Raising a lower bound a few operators at a time: 4 electrons in 4 orbitals of methyl isocyanate with its C1–N bond stretched to 1.90 Å

Methyl isocyanate (C₂H₃NO, SMILES CN=C=O, with its heavy atoms numbered from the left), with its C1–N bond stretched from 1.41 to 1.90 Å. Bond lengths in Å: N–C3 1.19; C3–O 1.16. We keep 4 electrons in 4 localized RHF/6-31G orbitals, and freeze the other 26. Filled in the mean field: 1 = σ(C1–N–C3), 2 = π(N–C3). Empty: 3 = σ*(C1–N), 4 = π*(N–C3–O).

Let a_p and b_p remove an up and a down electron from orbital p, and E_pq = a_p†a_q + b_p†b_q. Then H = Σ h_pq E_pq + ½ Σ (pq|rs) (E_pq E_rs − δ_qr E_ps) is defined by these rounded integrals, with h_pq = h_qp and (pq|rs) = (qp|rs) = (rs|pq). Any others are set to zero. That can drop small repulsion integrals, apart from their mean field, which we add to h. With that and the rounding, this H is only a model of the active space. Energies are in millihartree.
h11 = −2034, h22 = −1958, h33 = −1330, h44 = −1263, h13 = 298, h24 = −240
(11|11) = 539, (11|22) = 472, (11|33) = 465, (11|44) = 392, (22|22) = 555, (22|33) = 359, (22|44) = 473, (33|33) = 585, (33|44) = 285, (44|44) = 528
(12|12) = 25, (13|13) = 113, (14|14) = 13, (23|23) = 13, (24|24) = 124, (34|34) = 9
(11|13) = −86, (11|24) = 87, (22|13) = −113, (22|24) = 78, (33|13) = 36, (33|24) = 87, (44|13) = −88, (44|24) = −30
(12|14) = 12, (12|23) = −15, (12|34) = −10, (13|24) = −35, (14|23) = −10, (14|34) = −9, (23|34) = 10

E₀ is the lowest energy of this finite-basis H for 4 electrons with total spin 0. ⟨H⟩ is linear in the moments γ_pq = ⟨E_pq⟩ and Γ(pq|rs) = ⟨E_pq E_rs⟩ − δ_qr γ_ps, the spin-free one- and two-electron reduced density matrices (RDMs). As H is real, we can take the state to be real, with γ_pq = γ_qp and Γ(pq|rs) = Γ(rs|pq) = Γ(qp|sr). Minimizing ⟨H⟩ over all values of the moments that meet a chosen set of necessary conditions is a semidefinite program, and gives a lower bound (the variational 2-RDM method, or bootstrap).

Our operators are the excitations E_pq, the triplet excitations M_pq = √6 b_p†a_q, the singlet pairs S_pq = b_q a_p + b_p a_q, the triplet pairs T_pq = √6 a_q a_p, the hole pairs S† and T†, and c_p = √2 a_p and c†. The square roots only clear fractions. Averaging a state over all directions of its spin leaves γ and Γ unchanged, so we always do so, for trial states too. Then γ and Γ determine the averages of our operators' products. Normal ordering gives
⟨E_pq†E_rs⟩ = δ_pr γ_qs + Γ(qp|rs)
⟨M_pq†M_rs⟩ = 3δ_pr γ_qs − Γ(qp|rs) − 2Γ(qs|rp)
⟨S_pq†S_rs⟩ = Γ(pr|qs) + Γ(ps|qr)
⟨T_pq†T_rs⟩ = Γ(pr|qs) − Γ(ps|qr)
For holes, add 2δ_pq w_rs + 2δ_rs w_pq − δ_ps w_rq − δ_rq w_ps to each Γ(pq|rs), where w = δ − γ.

The N-representability conditions that we impose are:
- Sum rules, two for the number of electrons and one for the total spin: R = Σ γ_pp − 4, R_pq = Σ_r Γ(pq|rr) − 3γ_pq and V_pq = Σ_r Γ(pr|rq) are zero.
- Box bounds: 0 ≤ γ_pp ≤ 2, 0 ≤ Γ(pp|qq) ≤ 4, and any other γ is within ±1 and Γ within ±2.
- ⟨A†A⟩ ≥ 0 for each single operator A above.
- The square O†O has ⟨O†O⟩ ≥ 0 for every real combination O of the operators in a chosen basis, so that their moment matrix ⟨A†B⟩ is positive semidefinite. It has a block for each type of operator, and the constant 1 counts as type E. Complete blocks give the P (S, T), Q (S†, T†) and G (E, M) conditions.

This H is small enough to diagonalize, so we do that first. To make a trial state, we take the main kets of the exact lowest state, and optimize and round their amplitudes. This trial state, which we don't normalize, gives an upper bound. In its kets, pq creates the singlet pair a_p†b_q† + a_q†b_p†, and pp creates a_p†b_p†.
ψ = 100|11 22⟩ − 12|11 44⟩ − 11|22 33⟩ − 2|11 24⟩ − 2|12 34⟩ + 2|13 22⟩ + |13 24⟩ + |33 44⟩
Its energy is U ≈ −5081.958, and its correlation energy, counted from its first ket, is 30. The orbitals hold 1.97, 1.97, 0.03 and 0.03 electrons. By the gap we mean U minus the lower bound, and by a gain or loss a rise or fall of the lower bound. We also solve with complete blocks beforehand, and use that bound and E₀ to judge our progress and decide when to stop.

We start with these operators in the basis:
Complete blocks: S†, T†
The bound is then −5224.8.

At each step we look for single operators or small groups that would rule out the current minimizer, and shortlist them, mainly by cheap estimates that use ψ. We try each candidate by solving again, and keep the one that raises the bound most per operator. Those that we show or work through are picked afterwards: the winner, and a sample that favours large gains and violations. Choices are made before rounding, and ties or very near ties are broken arbitrarily. Gains, losses and computed bounds follow from the rounded gaps, so a very small gain or loss shows as zero. Moments, matrix entries, weights and other diagnostics are each rounded from unrounded values, so they can disagree in the last digits, or show as zero when small. Numbers are computed in floating point unless they are called proved. Proved bounds are rounded outwards, and the windows between them come from the printed numbers, as do percentages. By the minimizer we mean the optimal moments, taken near their analytic centre if they aren't unique.

The dual solution is a certificate: it writes ⟨H⟩ as the bound plus nonnegative terms, such as weighted squares. A term's slack is its value in ψ, so the slacks add up to the gap and show where the bound, or ψ, falls short. In a tight certificate, an operator's square can therefore have a large weight only if the operator nearly annihilates ψ. A certificate's split into squares isn't unique, so squares that we quote in different places can come from different splits. If a square averages to −v at the minimizer, forcing it up to zero should raise the bound by about kv²/2, where k is its stiffness. A new operator often gains more than that, since it allows other squares too. One extra solve gives the stiffness of every square: 1/k = gᵀ(∇²Φ)⁻¹g, where g is the gradient of that average with respect to the independent moments, and Φ = −μ Σ log det is the interior-point solver's barrier, summed over the blocks and scalar inequalities, at the central path's point with μ = gap/200.

Step 1. The gap is 142.8. We try 22 candidates, and show 10.
Slack in each block or other part of the certificate, leaving out any that rounds to zero: box bounds 2, single operators 6, S† 114, T† 21.
(a) The minimizer has Γ(24|44) = 0.35 (0.00 in ψ; coefficient −60 in ⟨H⟩, counting every term with this moment), Γ(22|44) = 0.04, Γ(24|42) = 0.04 and Γ(44|44) = 0. For O = S44 − 0.9 S24,
⟨O†O⟩ = 2Γ(44|44) + 0.81[Γ(22|44) + Γ(24|42)] − 3.6Γ(24|44) = 0.00 + 0.06 − 1.26 = −1.20, against 0.04 in ψ.
Adding S24 and S44 would give the enlarged matrix the lowest eigenvalue −0.67, whose eigenvector's square has stiffness 190, which suggests a gain of 43. They gain 44.0.
(b) The minimizer has Γ(34|34) = −1.70 (0.00 in ψ; coefficient 9 in ⟨H⟩), γ33 = 0.17, γ44 = 0.14, Γ(33|44) = 0.23 and Γ(34|43) = −0.05. For O = M34 − M43,
⟨O†O⟩ = [3γ44 − 2Γ(33|44) − Γ(34|43)] + [3γ33 − 2Γ(33|44) − Γ(34|43)] + 6Γ(34|34) = 0.01 + 0.10 − 10.20 = −10.09, against 0.2 in ψ.
Adding M34 and M43 would give eigenvalue −5.0 and stiffness 8.5, so we expect 106. They gain 15.0.
(c) The minimizer has Γ(23|34) = −0.24 (0.00 in ψ; coefficient 20 in ⟨H⟩), Γ(24|33) = −0.30 (0.00 in ψ; coefficient 174 in ⟨H⟩) and Γ(33|33) = 0. For O = M24 − 0.9 M33,
⟨O†O⟩ = [3γ44 − 2Γ(22|44) − Γ(24|42)] + 0.81[3γ33 − 3Γ(33|33)] + 1.8[2Γ(23|34) + Γ(24|33)] = 0.30 + 0.41 − 1.40 = −0.69, against 0.10 in ψ.
Adding M24 and M33 would give eigenvalue −0.40 and stiffness 160, so we expect 13. They gain 14.3.
Gains from other candidates: E34 and E43 → 14.0; M23 and M43 → 29.5; S13 and S33 → 34.3; S13 and S44 → 12.6; S14 and S34 → 26.6; S22 and S44 → 8.4; S33 and S44 → 15.0.
We keep S24 and S44. Since S44 takes an electron from the nearly empty π*(N–C3–O), it nearly annihilates ψ, and its square averages to only 0.056 there. The new certificate has S44 in the square of S44 − 0.71 S24, with weight 65.

Step 2. The gap is 98.8. We try 22 candidates, and show 9.
Terms with most slack, taking at most one from each block: the square of S14† − 0.29 S34† + 0.24 S12† − 0.18 S23† with weight 163 has 32; the square of T12† − 0.19 T34† + 0.07 T23† − 0.04 T14† with weight 68 has 12.
(a) The minimizer has Γ(34|34) = −1.77 (0.00 in ψ; coefficient 9 in ⟨H⟩), Γ(33|33) = 0.01 and Γ(44|44) = 0.01. For O = S33 + S44,
⟨O†O⟩ = 2Γ(33|33) + 2Γ(44|44) + 4Γ(34|34) = 0.02 + 0.02 − 7.08 = −7.04, against 0.10 in ψ.
Adding S33 would give eigenvalue −3.5 and stiffness 16, so we expect 98. It gains 12.9.
(b) The minimizer has Γ(14|34) = 0.33 (0.00 in ψ; coefficient −18 in ⟨H⟩), Γ(33|44) = 0.18 (0.00 in ψ), γ11 = 1.85, γ44 = 0.119, Γ(11|44) = 0.09, Γ(14|41) = 0.02 and Γ(34|43) = −0.01. For O = M34 + 0.2 M41,
⟨O†O⟩ = [3γ44 − 2Γ(33|44) − Γ(34|43)] + 0.04[3γ11 − 2Γ(11|44) − Γ(14|41)] − 1.2Γ(14|34) = 0.007 + 0.214 − 0.396 = −0.175, against 0.32 in ψ.
Adding M34 and M41 would give eigenvalue −0.18 and stiffness 200, so we expect 3.2. They gain 3.7.
(c) The minimizer has Γ(13|33) = −0.34 (0.00 in ψ; coefficient 72 in ⟨H⟩), γ33 = 0.12, Γ(11|33) = 0.05 and Γ(13|31) = 0.05. For O = M13 − 0.9 M33,
⟨O†O⟩ = [3γ33 − 2Γ(11|33) − Γ(13|31)] + 0.81[3γ33 − 3Γ(33|33)] + 5.4Γ(13|33) = 0.21 + 0.27 − 1.84 = −1.36, against 0.06 in ψ.
Adding M13 and M33 would give eigenvalue −0.74 and stiffness 180, so we expect 49. They gain 39.3.
Gains from other candidates: E13 and E44 → 2.8; E34 and E43 → 11.8; M13, M33 and M44 → 40.7; M13 and M44 → 32.5; M34 and M43 → 12.6; S13 → 11.0.
We keep M13 and M33. Since M13 puts an electron into the nearly full σ(C1–N–C3), it nearly annihilates ψ, and its square averages to only 0.073 there. The new certificate has M13 in the square of M13 − 0.99 M33, with weight 42.

Step 3. The gap is 59.5. We try 22 candidates, and show 9.
Slack by part: single operators 8, M 3, S 1, S† 32, T† 16.
The off-diagonal moments that lower the minimizer's energy most, relative to ψ, are γ13 = −0.05 (0.03 in ψ; coefficient 596 in ⟨H⟩), Γ(13|24) = 0.64 (0.08 in ψ; coefficient −70 in ⟨H⟩), Γ(13|13) = −0.46 (−0.22 in ψ; coefficient 113 in ⟨H⟩) and Γ(11|24) = −0.18 (−0.07 in ψ; coefficient 174 in ⟨H⟩).
The minimizer has Γ(24|24) = −0.349 (−0.23 in ψ; coefficient 124 in ⟨H⟩), Γ(22|22) = 1.82 and Γ(44|44) = 0.042. For O = S44 + 0.2 S22,
⟨O†O⟩ = 2Γ(44|44) + 0.08Γ(22|22) + 0.8Γ(24|24) = 0.084 + 0.146 − 0.279 = −0.049, against 0.026 in ψ.
Adding S22 would give eigenvalue −0.051 and stiffness 390, so we expect 0.5. It gains 0.6.
Other candidates:
add | lowest eigenvector of the enlarged matrix | eigenvalue −v | eigenvector's square in ψ | k | kv²/2 | gain
E24, E31 | E24 − 0.3 E31 | −0.077 | 0.17 | 440 | 1.3 | 1.3
E34, E43 | 0.7 E34 + 0.7 E43 | −1.7 | 0.03 | 37 | 53 | 8.0
M22 | 0.7 M33 − 0.5 M13 + 0.5 M22 | −0.084 | 0.023 | 460 | 1.6 | 2.9
M31 | 0.8 M13 − 0.5 M33 − 0.2 M31 | −0.16 | 0.064 | 1000 | 13 | 11.4
M34, M43 | 0.7 M34 − 0.7 M43 | −5.3 | 0.08 | 4.9 | 69 | 8.7
M44 | 0.7 M13 + 0.5 M44 − 0.4 M33 | −0.063 | 0.042 | 350 | 0.7 | 1.4
S13 | 0.8 S13 − 0.6 S44 + 0.1 S24 | −0.11 | 0.023 | 140 | 0.8 | 1.2
S33 | 0.7 S33 + 0.7 S44 + 0.04 S24 | −3.5 | 0.05 | 11 | 67 | 9.2
We keep M31, which moves an electron from σ(C1–N–C3) to σ*(C1–N) and flips its spin. To see why M13 and M31 go together, note that M13|22 33⟩ = −M31|11 22⟩. These kets have amplitudes −11 and 100 in ψ, so they cancel in M13 − 0.11 M31. Its square averages to 0.0025 in ψ, against 0.073 for M13 alone. The new certificate has M31 in the square of M13 − 0.6 M33 − 0.14 M31, with weight 77, and its cross terms with M31 supply 64 of the coefficient 113 of Γ(13|13) in ⟨H⟩.

Step 4. The gap is 48.1. We try 22 candidates, and show 7.
Terms with most slack: the square of S22† + 0.64 S11† + 0.41 S24† + 0.39 S44† + … with weight 26 has 16; the square of T12† − 0.19 T34† + 0.08 T23† − 0.05 T14† with weight 66 has 13; the square of M43 with weight 48 has 3.5.
(a) The minimizer has Γ(34|34) = −1.80 (0.00 in ψ; coefficient 9 in ⟨H⟩), Γ(33|33) = 0 and Γ(44|44) = 0.02. For O = S33 + S44,
⟨O†O⟩ = 2Γ(33|33) + 2Γ(44|44) + 4Γ(34|34) = 0.00 + 0.04 − 7.20 = −7.16, against 0.10 in ψ.
Adding S33 would give eigenvalue −3.6 and stiffness 15, so we expect 97, except that a gain can't exceed the gap. It gains 10.6.
(b) The minimizer has γ33 = 0.10, γ44 = 0.10, Γ(33|44) = 0.17 and Γ(34|43) = −0.04. For O = M34 − M43,
⟨O†O⟩ = [3γ44 − 2Γ(33|44) − Γ(34|43)] + [3γ33 − 2Γ(33|44) − Γ(34|43)] + 6Γ(34|34) = 0.00 + 0.00 − 10.80 = −10.80, against 0.2 in ψ.
Adding M34 and M43 would give eigenvalue −5.4 and stiffness 6.8, so we expect 99, except that a gain can't exceed the gap. They gain 9.9, though neither helps alone.
Gains from other candidates: E13, E24 and E31 → 11.4; E13, E24 and E42 → 11.7; E24 and E31 → 2.7; E34 and E43 → 9.3; M12 and M34 → 1.2.
We keep S33, which takes a singlet pair from σ*(C1–N).

Step 5. The gap is 37.5. We try 22 candidates, and show 12.
(a) The minimizer has Γ(13|24) = 0.64 (0.08 in ψ; coefficient −70 in ⟨H⟩) and Γ(13|42) = 0.14 (−0.02 in ψ; coefficient −70 in ⟨H⟩). For A = E13, B = E24, C = E31 and D = E42,
⟨A†A⟩ = γ33 + Γ(13|31) = 0.12
⟨A†B⟩ = Γ(13|42) = 0.14, ⟨B†B⟩ = γ44 + Γ(24|42) = 0.11
⟨A†C⟩ = Γ(13|13) = −0.35, ⟨B†C⟩ = Γ(13|24) = 0.64, ⟨C†C⟩ = γ11 + Γ(13|31) = 1.89
⟨A†D⟩ = Γ(13|24) = 0.64, ⟨B†D⟩ = Γ(24|24) = −0.36, ⟨C†D⟩ = Γ(13|42) = 0.14, ⟨D†D⟩ = γ22 + Γ(24|42) = 1.89
So O = A − B + 0.4C − 0.4D has ⟨O†O⟩ = −1.1, against 0.25 in ψ.
Adding E13, E24, E31 and E42 would give eigenvalue −0.47 and stiffness 210, so we expect 23. They gain 20.3.
(b) The minimizer has Γ(13|42) = 0.14 (−0.02 in ψ; coefficient −70 in ⟨H⟩) and Γ(33|44) = 0.18 (0.00 in ψ). For A = M43 and B = M21,
⟨A†A⟩ = 3γ33 − 2Γ(33|44) − Γ(34|43) = 0
⟨A†B⟩ = −Γ(12|43) − 2Γ(13|42) = −0.30, ⟨B†B⟩ = 3γ11 − 2Γ(11|22) − Γ(12|21) = 0.19
So O = A + 0.7B has ⟨O†O⟩ = −0.33, against 0.14 in ψ.
Adding M21 and M43 would give eigenvalue −0.22 and stiffness 260, so we expect 6.3. They gain 1.9, though neither helps alone.
(c) The minimizer has Γ(13|33) = −0.08 (0.00 in ψ; coefficient 72 in ⟨H⟩), Γ(11|33) = 0.01, Γ(13|31) = 0.01 and Γ(33|33) = 0.00. For O = S13 + S33,
⟨O†O⟩ = [Γ(11|33) + Γ(13|31)] + 2Γ(33|33) + 4Γ(13|33) = 0.02 + 0.00 − 0.32 = −0.30, against 0.035 in ψ.
Adding S13 would give eigenvalue −0.17 and stiffness 250, so we expect 3.6. It gains 2.9.
Gains from other candidates: E11, E22, E33 and E44 → 2.9; E13, E24 and E31 → 12.0; E13, E24 and E42 → 12.6; E13 and E42 → 1.5; M12, M14, M32 and M34 → 2.6; M14, M21 and M43 → 2.3; M44 → 0.8; S11 → 2.9; S22 → 2.2.
We keep E13, E24, E31 and E42.

Step 6. The gap is 17.22. We try 22 candidates, and show 11.
(a) The minimizer has Γ(13|13) = −0.31 (−0.22 in ψ; coefficient 113 in ⟨H⟩), Γ(33|33) = 0.000 (0.024 in ψ) and Γ(11|11) = 1.93. For O = S33 + 0.2 S11,
⟨O†O⟩ = 2Γ(33|33) + 0.08Γ(11|11) + 0.8Γ(13|13) = 0.000 + 0.154 − 0.248 = −0.094, against 0.032 in ψ.
Adding S11 would give eigenvalue −0.11 and stiffness 910, so we expect 5.5. It gains 6.53.
(b) The minimizer has Γ(13|33) = −0.0420 (0.00 in ψ; coefficient 72 in ⟨H⟩), Γ(13|13) = −0.308 (−0.22 in ψ; coefficient 113 in ⟨H⟩), γ11 = 1.93, γ13 = 0.039, γ33 = 0.0668 and Γ(13|31) = 0.0044. For O = E13 + 0.6 E33 + 0.16 E31,
⟨O†O⟩ = [γ33 + Γ(13|31)] + 0.36[γ33 + Γ(33|33)] + 0.0256[γ11 + Γ(13|31)] + 1.2Γ(13|33) + 0.32Γ(13|13) + 0.192[γ13 + Γ(13|33)] = 0.0712 + 0.0240 + 0.0495 − 0.0504 − 0.0986 − 0.0006 = −0.0049, against 0.029 in ψ.
Adding E33 would give eigenvalue −0.031 and stiffness 1800, so we expect 0.86. It gains 1.35.
(c) The minimizer has Γ(12|43) = 0.12 (0.02 in ψ; coefficient −20 in ⟨H⟩). For A = M13, B = M24 and C = M31,
⟨A†A⟩ = 3γ33 − 2Γ(11|33) − Γ(13|31) = 0.187
⟨A†B⟩ = −2Γ(12|43) − Γ(13|42) = −0.170, ⟨B†B⟩ = 3γ44 − 2Γ(22|44) − Γ(24|42) = 0.19
⟨A†C⟩ = −3Γ(13|13) = 0.92, ⟨B†C⟩ = −Γ(13|24) − 2Γ(14|23) = −0.20, ⟨C†C⟩ = 3γ11 − 2Γ(11|33) − Γ(13|31) = 5.79
So O = A + 0.6B − 0.1C has ⟨O†O⟩ = −0.051, against 0.016 in ψ.
Adding M24 would give eigenvalue −0.072 and stiffness 320, so we expect 0.83. It gains 1.16.
Gains from other candidates: E11 → 0.17; E11, E22 and E33 → 3.90; E22 → 0.15; E22 and E33 → 2.56; E33 and E44 → 2.07; M14, M41 and M43 → 0.38; S13 → 4.53; S22 → 3.44.
We keep S11, which takes a singlet pair from σ(C1–N–C3). Note that S33|22 33⟩ = S11|11 22⟩. These kets have amplitudes −11 and 100 in ψ, so they cancel in S33 + 0.11 S11. Its square averages to 0.00008 in ψ, against 0.047 for S33 alone. The new certificate has S11 in the square of S33 + 0.13 S11 + 0.12 S44 − 0.1 S24, with weight 138, and its cross terms with S11 supply 73 of the coefficient 113 of Γ(13|13) in ⟨H⟩.

Step 7. The gap is 10.69. We try 22 candidates, and show 8.
Terms with most slack: the square of S24 − 0.84 S44 − 0.19 S33 − 0.06 S11 with weight 72 has 2.4; the square of E24 − 0.17 E13 + 0.16 E42 − 0.1 E31 with weight 190 has 1.8; the square of S23 with weight 58 has 1.4.
(a) The minimizer has Γ(13|33) = −0.019 (−0.004 in ψ; coefficient 72 in ⟨H⟩) and Γ(13|13) = −0.249 (−0.216 in ψ; coefficient 113 in ⟨H⟩). For A = M13, B = M33, C = M31 and D = M42,
⟨A†A⟩ = 3γ33 − 2Γ(11|33) − Γ(13|31) = 0.127
⟨A†B⟩ = −3Γ(13|33) = 0.0578, ⟨B†B⟩ = 3γ33 − 3Γ(33|33) = 0.041
⟨A†C⟩ = −3Γ(13|13) = 0.746, ⟨B†C⟩ = 3γ13 − 3Γ(13|33) = 0.192, ⟨C†C⟩ = 3γ11 − 2Γ(11|33) − Γ(13|31) = 5.85
⟨A†D⟩ = −Γ(13|24) − 2Γ(14|23) = −0.30, ⟨B†D⟩ = −2Γ(23|34) − Γ(24|33) = 0.05, ⟨C†D⟩ = −2Γ(12|43) − Γ(13|42) = −0.05, ⟨D†D⟩ = 3γ22 − 2Γ(22|44) − Γ(24|42) = 5.83
So O = A − 0.8B − 0.1C + 0.06D has ⟨O†O⟩ = −0.018, against 0.015 in ψ.
Adding M42 would give eigenvalue −0.011 and stiffness 7600, so we expect 0.46. It gains 0.69.
(b) The minimizer has Γ(24|24) = −0.29 (−0.23 in ψ; coefficient 124 in ⟨H⟩), Γ(44|44) = 0.018 (0.028 in ψ) and Γ(22|22) = 1.95. For O = S44 + 0.1 S22,
⟨O†O⟩ = 2Γ(44|44) + 0.02Γ(22|22) + 0.4Γ(24|24) = 0.036 + 0.039 − 0.116 = −0.041, against 0.0016 in ψ.
Adding S22 would give eigenvalue −0.062 and stiffness 950, so we expect 1.8. It gains 2.09.
(c) The minimizer has Γ(14|43) = 0.045 (0.00 in ψ; coefficient −18 in ⟨H⟩), γ44 = 0.047, Γ(14|41) = −0.039 and Γ(34|43) = 0.01. For O = E14 − 0.6 E34,
⟨O†O⟩ = [γ44 + Γ(14|41)] + 0.36[γ44 + Γ(34|43)] − 1.2Γ(14|43) = 0.008 + 0.021 − 0.054 = −0.025, against 0.013 in ψ.
Adding E14 and E34 would give eigenvalue −0.019 and stiffness 2700, so we expect 0.49. They gain 0.49, though neither helps alone.
Gains from other candidates: M11 → 0.07; M14, M21 and M43 → 0.35; M22 → 0.74; M24 → 0.36; S13 → 1.00.
We keep S22, which takes a singlet pair from π(N–C3). Note that S44|11 44⟩ = S22|11 22⟩. These kets have amplitudes −12 and 100 in ψ, so they cancel in S44 + 0.12 S22. Its square averages to 0.00008 in ψ, against 0.056 for S44 alone. The new certificate has S22 in the square of S44 − 0.3 S24 + 0.17 S33 + 0.12 S22 + …, with weight 84, and its cross terms with S22 supply 39 of the coefficient 124 of Γ(24|24) in ⟨H⟩.

Step 8. The gap is 8.60. We try 18 candidates, and show 12.
Slack by part: single operators 0.2, E 1.6, M 0.4, S 1.0, S† 4.4, T† 1.0.
(a) The minimizer has Γ(14|34) = 0.072 (0.00 in ψ; coefficient −18 in ⟨H⟩), γ33 = 0.04, γ44 = 0.04, Γ(11|44) = 0.04, Γ(14|41) = −0.04, Γ(33|44) = 0.04 and Γ(34|43) = 0.00. For O = M43 + 0.9 M14,
⟨O†O⟩ = [3γ33 − 2Γ(33|44) − Γ(34|43)] + 0.81[3γ44 − 2Γ(11|44) − Γ(14|41)] − 5.4Γ(14|34) = 0.04 + 0.06 − 0.39 = −0.29, against 0.078 in ψ.
Adding M14 and M43 would give eigenvalue −0.16 and stiffness 42, so we expect 0.54. They gain 0.46, though neither helps alone.
(b) The minimizer has Γ(11|24) = −0.22 (−0.07 in ψ; coefficient 174 in ⟨H⟩) and Γ(13|24) = 0.17 (0.08 in ψ; coefficient −70 in ⟨H⟩). For A = E24, B = E31, C = E42 and D = E11,
⟨A†A⟩ = γ44 + Γ(24|42) = 0.047
⟨A†B⟩ = Γ(13|24) = 0.174, ⟨B†B⟩ = γ11 + Γ(13|31) = 1.97
⟨A†C⟩ = Γ(24|24) = −0.253, ⟨B†C⟩ = Γ(13|42) = −0.04, ⟨C†C⟩ = γ22 + Γ(24|42) = 1.96
⟨A†D⟩ = Γ(11|24) = −0.218, ⟨B†D⟩ = Γ(11|13) = 0.07, ⟨C†D⟩ = Γ(11|24) = −0.22, ⟨D†D⟩ = γ11 + Γ(11|11) = 3.91
So O = A − 0.1B + 0.1C + 0.06D has ⟨O†O⟩ = −0.014, against 0.015 in ψ.
Adding E11 would give eigenvalue −0.022 and stiffness 4600, so we expect 1.1. It gains 2.21.
Gains from other candidates: the constant → 1.85; E14 and E34 → 0.46; E22 → 2.01; E33 → 0.57; E44 → 0.61; M11 → 0.21; M22 → 0.61; M42 → 1.43; M44 → 1.07; S13 → 0.89.
We keep E11, which counts the electrons in σ(C1–N–C3).

Step 9. The gap is 6.39. We try 20 candidates, and show 9.
Slack by part: single operators 0.2, E 0.6, M 0.5, S 0.5, S† 3.7, T† 0.9.
Terms with most slack: the square of S12† − 0.22 S23† − 0.15 S34† + … with weight 66 has 1.5; the square of T23† + 0.81 T12† − 0.52 T14† + … with weight 12 has 0.8; the square of E24 − 0.18 E13 + 0.13 E42 − 0.09 E31 + … with weight 227 has 0.6.
(a) The minimizer has Γ(13|44) = −0.019 (−0.002 in ψ; coefficient −176 in ⟨H⟩) and Γ(13|24) = 0.14 (0.08 in ψ; coefficient −70 in ⟨H⟩). For A = E13, B = E44, C = E31 and D = E42,
⟨A†A⟩ = γ33 + Γ(13|31) = 0.0401
⟨A†B⟩ = Γ(13|44) = −0.0194, ⟨B†B⟩ = γ44 + Γ(44|44) = 0.069
⟨A†C⟩ = Γ(13|13) = −0.241, ⟨B†C⟩ = Γ(13|44) = −0.019, ⟨C†C⟩ = γ11 + Γ(13|31) = 1.96
⟨A†D⟩ = Γ(13|24) = 0.136, ⟨B†D⟩ = γ24 + Γ(24|44) = −0.028, ⟨C†D⟩ = Γ(13|42) = −0.03, ⟨D†D⟩ = γ22 + Γ(24|42) = 1.96
So O = A + 0.3B + 0.12C − 0.06D has ⟨O†O⟩ = −0.0041, against 0.0083 in ψ.
Adding E44 would give eigenvalue −0.0059 and stiffness 6300, so we expect 0.11. It gains 0.18.
(b) The minimizer has Γ(14|23) = 0.17 (0.02 in ψ; coefficient −20 in ⟨H⟩) and Γ(13|13) = −0.241 (−0.216 in ψ; coefficient 113 in ⟨H⟩). For A = M13, B = M31 and C = M42,
⟨A†A⟩ = 3γ33 − 2Γ(11|33) − Γ(13|31) = 0.106
⟨A†B⟩ = −3Γ(13|13) = 0.72, ⟨B†B⟩ = 3γ11 − 2Γ(11|33) − Γ(13|31) = 5.88
⟨A†C⟩ = −Γ(13|24) − 2Γ(14|23) = −0.47, ⟨B†C⟩ = −2Γ(12|43) − Γ(13|42) = −0.03, ⟨C†C⟩ = 3γ22 − 2Γ(22|44) − Γ(24|42) = 5.88
So O = A − 0.1B + 0.08C has ⟨O†O⟩ = −0.016, against 0.022 in ψ.
Adding M42 would give eigenvalue −0.027 and stiffness 4000, so we expect 1.5. It gains 1.79.
Gains from other candidates: E14 and E32 → 0.45; E14, E32 and E43 → 0.91; M14 and M43 → 0.22; M21 and M43 → 0.05; M22 → 0.23; M44 → 1.16; S13 → 1.27.
We keep M42, which moves an electron from π(N–C3) to π*(N–C3–O) and flips its spin. The new certificate has M42 in the square of M13 − 0.58 M33 − 0.1 M31 + 0.05 M42, with weight 80, and its cross terms with M42 supply −15 of the coefficient −20 of Γ(14|23) in ⟨H⟩.

Step 10. The gap is 4.60. We try 15 candidates.
As a check, we then solve for each operator not yet in block E, with these gains: the constant → 0.13; E12 → 0.00; E14 → 0.00; E21 → 0.00; E22 → 0.36; E23 → 0.00; E32 → 0.00; E33 → 0.14; E34 → 0.00; E41 → 0.00; E43 → 0.00; E44 → 0.34.
And for each not yet in block M: M11 → 0.16; M12 → 0.00; M14 → 0.00; M21 → 0.00; M22 → 0.00; M23 → 0.00; M24 → 0.21; M32 → 0.00; M34 → 0.00; M41 → 0.00; M43 → 0.00; M44 → 0.49.
And for each not yet in block S: S12 → 0.00; S13 → 0.92; S14 → 0.00; S23 → 0.00; S34 → 0.00.
The best of these is also the best of our candidates. We keep S13, which takes a singlet pair from σ(C1–N–C3) and σ*(C1–N).

Step 11. The gap is 3.68. We try 19 candidates, and show 9.
Slack by part: single operators 0.47, E 0.44, M 0.41, S 0.59, S† 0.98, T† 0.79.
Terms with most slack: the square of T12† + 0.95 T23† − 0.48 T14† + … with weight 10 has 0.6; the square of S12† − 0.74 S23† + 0.47 S14† − 0.08 S34† with weight 19 has 0.44; the square of M13 − 0.24 M33 − 0.11 M31 + 0.05 M42 with weight 74 has 0.41.
add | eigenvector | −v | in ψ | k | kv²/2 | gain
1 | 0.9 E24 + 0.2 E11 + 0.1 E42 − 0.3 + … | −0.0024 | 0.0020 | 10000 | 0.03 | 0.08
E14, E32, E34 | 0.9 E14 − 0.4 E34 − 0.05 E32 | −0.013 | 0.0080 | 5100 | 0.43 | 0.28
M44 | 0.7 M44 + 0.5 M33 + 0.5 M13 − 0.06 M31 + … | −0.024 | 0.0026 | 2700 | 0.78 | 0.58
E22 | 0.9 E13 + 0.3 E24 − 0.3 E22 + 0.3 E11 + … | −0.010 | 0.0094 | 4200 | 0.21 | 0.58
E33 | 0.9 E24 − 0.2 E13 − 0.2 E33 + 0.1 E42 + … | −0.0022 | 0.0027 | 7700 | 0.02 | 0.08
E44 | 0.9 E13 + 0.3 E44 − 0.2 E24 + 0.1 E31 + … | −0.0092 | 0.0061 | 7100 | 0.30 | 0.40
M11, M44 | 0.7 M44 − 0.5 M11 + 0.4 M13 + 0.3 M33 + … | −0.038 | 0.0045 | 980 | 0.71 | 0.59
M22 | 0.7 M22 − 0.6 M13 − 0.5 M33 + 0.07 M31 + … | −0.010 | 0.0057 | 2800 | 0.14 | 0.17
M24 | 0.8 M24 − 0.5 M13 − 0.3 M33 − 0.1 M42 + … | −0.033 | 0.0066 | 470 | 0.26 | 0.50
We keep M44, which flips the spin in π*(N–C3–O).

Step 12. The gap is 3.10. We try 13 candidates, and show 8.
(a) The minimizer has Γ(13|22) = 0.093 (0.068 in ψ; coefficient −226 in ⟨H⟩). For A = E13, B = E22, C = E11 and D = E31,
⟨A†A⟩ = γ33 + Γ(13|31) = 0.0328
⟨A†B⟩ = Γ(13|22) = 0.0931, ⟨B†B⟩ = γ22 + Γ(22|22) = 3.925
⟨A†C⟩ = γ13 + Γ(11|13) = 0.0781, ⟨B†C⟩ = Γ(11|22) = 3.8924, ⟨C†C⟩ = γ11 + Γ(11|11) = 3.934
⟨A†D⟩ = Γ(13|13) = −0.2285, ⟨B†D⟩ = Γ(13|22) = 0.093, ⟨C†D⟩ = Γ(11|13) = 0.042, ⟨D†D⟩ = γ11 + Γ(13|31) = 1.971
So O = A − 0.29B + 0.26C + 0.12D has ⟨O†O⟩ = −0.0018, against 0.011 in ψ.
Adding E22 would give eigenvalue −0.0050 and stiffness 6500, so we expect 0.08. It gains 0.27.
(b) The minimizer has Γ(12|43) = 0.039 (0.023 in ψ; coefficient −20 in ⟨H⟩), Γ(34|43) = −0.009 (0.002 in ψ; coefficient 9 in ⟨H⟩), γ22 = 1.965, γ44 = 0.035 and Γ(12|21) = −1.942. For O = E12 − E34,
⟨O†O⟩ = [γ22 + Γ(12|21)] + [γ44 + Γ(34|43)] − 2Γ(12|43) = 0.023 + 0.026 − 0.078 = −0.029, against 0.016 in ψ.
Adding E12 and E34 would give eigenvalue −0.015 and stiffness 1100, so we expect 0.12. They gain 0.08, though neither helps alone.
Gains from other candidates: the constant → 0.03; E21 and E43 → 0.08; E33 → 0.03; E44 → 0.26; M24 → 0.12; S12, S23 and S34 → 0.00.
We keep E22, which counts the electrons in π(N–C3).

Step 13. The gap is 2.827. We try 12 candidates, and show 6.
add | eigenvector | −v | in ψ | k | kv²/2 | gain
E12, E34 | 0.7 E12 − 0.7 E34 | −0.019 | 0.0082 | 2300 | 0.42 | 0.182
E21, E43 | 0.7 E43 − 0.7 E21 | −0.019 | 0.0082 | 2300 | 0.42 | 0.182
E33 | 0.9 E13 − 0.2 E24 − 0.1 E22 + 0.1 E33 + … | −0.00076 | 0.0014 | 170000 | 0.049 | 0.088
M24 | 0.7 M24 + 0.6 M13 − 0.4 M33 − 0.06 M42 + … | −0.013 | 0.0024 | 210 | 0.018 | 0.054
S12, S23, S34 | S34 + 0.2 S23 − 0.09 S12 | −0.0018 | 0.0038 | 12000 | 0.019 | 0.027
S12, S34 | S34 − 0.09 S12 | −0.00075 | 0.0026 | 16000 | 0.005 | 0.007
We keep E12 and E34.

Step 14. The gap is 2.645. We try 13 candidates, and show 6.
Terms with most slack: the square of E13 − 0.75 E24 + 0.16 E31 − 0.14 E42 + … with weight 140 has 0.33; the square of M13 − 0.16 M33 − 0.11 M31 + 0.1 M44 + … with weight 71 has 0.32.
add | eigenvector | −v | in ψ | k | kv²/2 | gain
E21 | 0.7 E12 − 0.6 E34 − 0.4 E21 | −0.0027 | 0.012 | 12000 | 0.044 | 0.058
E21, E43 | 0.5 E12 − 0.5 E21 + 0.5 E43 − 0.5 E34 | −0.0087 | 0.0083 | 4900 | 0.19 | 0.178
E43 | 0.7 E34 − 0.6 E12 − 0.3 E43 | −0.0022 | 0.011 | 14000 | 0.034 | 0.047
M11 | 0.8 M11 − 0.5 M44 − 0.4 M13 + 0.06 M31 + … | −0.010 | 0.0065 | 1200 | 0.060 | 0.095
M22 | 0.6 M13 + 0.6 M44 + 0.5 M22 + 0.2 M33 + … | −0.0043 | 0.0038 | 3900 | 0.036 | 0.095
M24 | 0.7 M24 − 0.7 M13 − 0.1 M42 + 0.1 M31 + … | −0.059 | 0.0042 | 370 | 0.64 | 0.456
We keep M24, which moves an electron from π*(N–C3–O) to π(N–C3) and flips its spin. Note that M24|11 44⟩ = −M42|11 22⟩. These kets have amplitudes −12 and 100 in ψ, so they cancel in M24 − 0.12 M42. Its square averages to 0.0025 in ψ, against 0.087 for M24 alone. The new certificate has M24 in the square of M24 − 0.66 M13 + 0.21 M44 − 0.13 M42 + 0.1 M31 + …, with weight 11, and its cross terms with M24 supply −4.4 of the coefficient −20 of Γ(14|23) in ⟨H⟩.

Step 15. The gap is 2.189. We try 13 candidates, and show 6.
Slack by part: single operators 0.30, E 0.83, M 0.18, S 0.44, S† 0.29, T† 0.15.
add | eigenvector | −v | in ψ | k | kv²/2 | gain
E21 | 0.7 E12 − 0.7 E34 − 0.2 E21 | −0.00082 | 0.0088 | 97000 | 0.033 | 0.034
E21, E43 | 0.5 E12 + 0.5 E43 − 0.5 E21 − 0.5 E34 | −0.0067 | 0.0082 | 7800 | 0.18 | 0.183
E33 | 0.9 E13 + 0.2 E33 − 0.2 E22 + 0.2 E11 + … | −0.0014 | 0.0019 | 110000 | 0.11 | 0.145
E44 | 0.7 E13 − 0.6 E24 + 0.1 E44 + 0.1 E31 + … | −0.00076 | 0.0015 | 78000 | 0.023 | 0.066
M11 | 0.5 M24 + 0.5 M44 − 0.4 M11 + 0.4 M13 + … | −0.0022 | 0.0046 | 10000 | 0.024 | 0.039
S12, S34 | S34 − 0.07 S12 | −0.0012 | 0.00081 | 28000 | 0.020 | 0.026
We keep E33, which counts the electrons in σ*(C1–N). The sum E11 + E33 counts the electrons in σ(C1–N–C3) and σ*(C1–N) together, and that number fluctuates much less than its parts: its variance is 0 in ψ, against 0.050 for E33 alone. The new certificate has E33 in the square of E13 + 0.12 E33 + 0.11 E31 + 0.07 E11 + …, with weight 169, and its cross terms with E33 supply 47 of the coefficient 72 of Γ(13|33) in ⟨H⟩.

In tables, O combines the new operators, and perhaps some already in the basis, so that its square has a negative average at the minimizer.

Steps 16 and 17, showing only what we keep:
step | gap | add | O | ⟨O†O⟩ | in ψ | gain
16 | 2.044 | 1 | E24 + 0.6 E33 + 0.54 E11 + 0.5 E13 + 0.1 E42 − 1.06 | −0.0028 | 0.00084 | 0.221
17 | 1.823 | E21, E43 | E12 − E21 − E34 + E43 | −0.039 | 0.033 | 0.368

With 24 operators added, the bound is −5083.413 and the gap is 1.455. We stop here, because little is left to gain in this way.

To judge what completing one block would gain, we can add up kv²/2 over the negative eigenvectors that it would have at the last minimizer:
block | lowest eigenvalue | Σ kv²/2 | gain
E | −0.0038 | 0.080 | 0.063
M | −0.0010 | 0.007 | 0.014
S | 0 | 0 | 0.000
T | 0 | 0 | 0.000
Completing every block, which gives all of P, Q and G, would leave a gap of 1.290. Adding the T1 and T2 conditions as well, ⟨O†O + OO†⟩ ≥ 0 for every cubic O, would leave 0.280.

To see which of the first 16 choices still matter, we take each out of the final basis in turn:
operators | gain when added | loss if removed now
S24, S44 | 44.0 | 2.32
M13, M33 | 39.3 | 0.988
M31 | 11.4 | 1.035
S33 | 10.6 | 1.62
E13, E24, E31, E42 | 20.3 | 30.6
S11 | 6.53 | 1.039
S22 | 2.09 | 0.835
E11 | 2.21 | 0.438
M42 | 1.79 | 1.115
S13 | 0.92 | 0.816
M44 | 0.58 | 0.288
E22 | 0.27 | 0.623
E12, E34 | 0.182 | 0.368
M24 | 0.456 | 0.686
E33 | 0.145 | 0.474
1 | 0.221 | 0.388

For a proof in whole numbers, we take the conditions that we chose, and leave out operators or split blocks wherever that loses little. We then search for whole numbers near their sum-of-squares certificate for 20⟨H⟩, by lattice reduction and simulated annealing. Each Gram matrix Z below is given by its lower triangle. It is positive semidefinite, since in Gaussian elimination every pivot is positive, and so Σ Z_AB ⟨A†B⟩ ≥ 0.

1: 8056
E24: −2463 4181
E13: −737 −770 3621
E33: −4117 1046 839 2171
E11: −3982 1020 656 2077 1999
E42: −262 522 −270 86 92 74
E31: 65 −304 437 29 10 −57 64
E22: −83 309 −382 −14 0 55 −58 56
Pivots: 8056, 3428, 3265, 4.7, 2.3, 0.10, 0.07, 0.03

E43: 272
E12: 242 257
E21: −238 −216 210
E34: −222 −216 196 192
Pivots: 272, 42, 1.3, 2.6

M24: 1245
M13: −120 1018
M44: 426 −65 657
M33: 20 −409 422 493
M42: −142 34 −36 0 17
M31: 40 −111 5 35 −7 13
Pivots: 1245, 1006, 511, 6.1, 0.06, 0.06

S33: 1289
S44: 152 945
S13: 440 −75 336
S24: 90 −167 −133 313
S11: 146 33 43 13 17
S22: 37 109 −3 −14 6 13
Pivots: 1289, 927, 168, 63, 0.06, 0.04

S13†: 387
S11†: −176 304
S24†: −286 107 291
S22†: −147 227 178 286
S44†: −15 32 18 37 5
S33†: −15 34 10 28 4 4
Pivots: 387, 224, 77, 20, 0.05, 0.03

S12†: 914
S34†: −52 3
Pivots: 914, 0.04

T13†: 2000
T24†: −219 754
Pivots: 2000, 730

Sum rules: −17877 R + 2878 R11 − 3640 R13 + 5648 R22 + 1256 R24 + 1560 R33 + 4962 R44 − 129 V11 − 600 V13 − 752 V22 + 480 V24 + 1012 V33 + 389 V44
Subtract the averages of all these from 20⟨H⟩. For example, these coefficients of 20⟨H⟩ split as follows:
γ13: 11920 = 26 (E) + 210 (M) + 764 (S†) + 10920 (sum rules)
γ24: −9600 = −4832 (E) − 216 (M) − 784 (S†) − 3768 (sum rules)
Γ(11|24): 3480 = 2224 (E) + 1256 (sum rules)
Γ(12|21): 500 = 467 (E) + 914 (S†) − 881 (sum rules)
Γ(13|13): 2260 = 874 (E) + 666 (M) + 584 (S) + 136 (S†)
Γ(13|22): −4520 = −880 (E) − 3640 (sum rules)
Γ(24|24): 2480 = 1044 (E) + 852 (M) + 436 (S) + 148 (S†)
The remainder is −101674 + 47Γ(11|33) + 16Γ(22|44) + 19Γ(33|44), which by the box bounds is at least −101674.
So E₀ ≥ −101674/20. The computed bound was −5083.413, so this shorter proof gives up 0.287.

With the trial state, we have proved −5083.700 ≤ E₀ ≤ −5081.957, a window of 1.743, or 5.8% of ψ's correlation energy. Our earlier diagonalization gave E₀ ≈ −5082.216, so the lower bound is off by 1.484 and the upper by 0.259.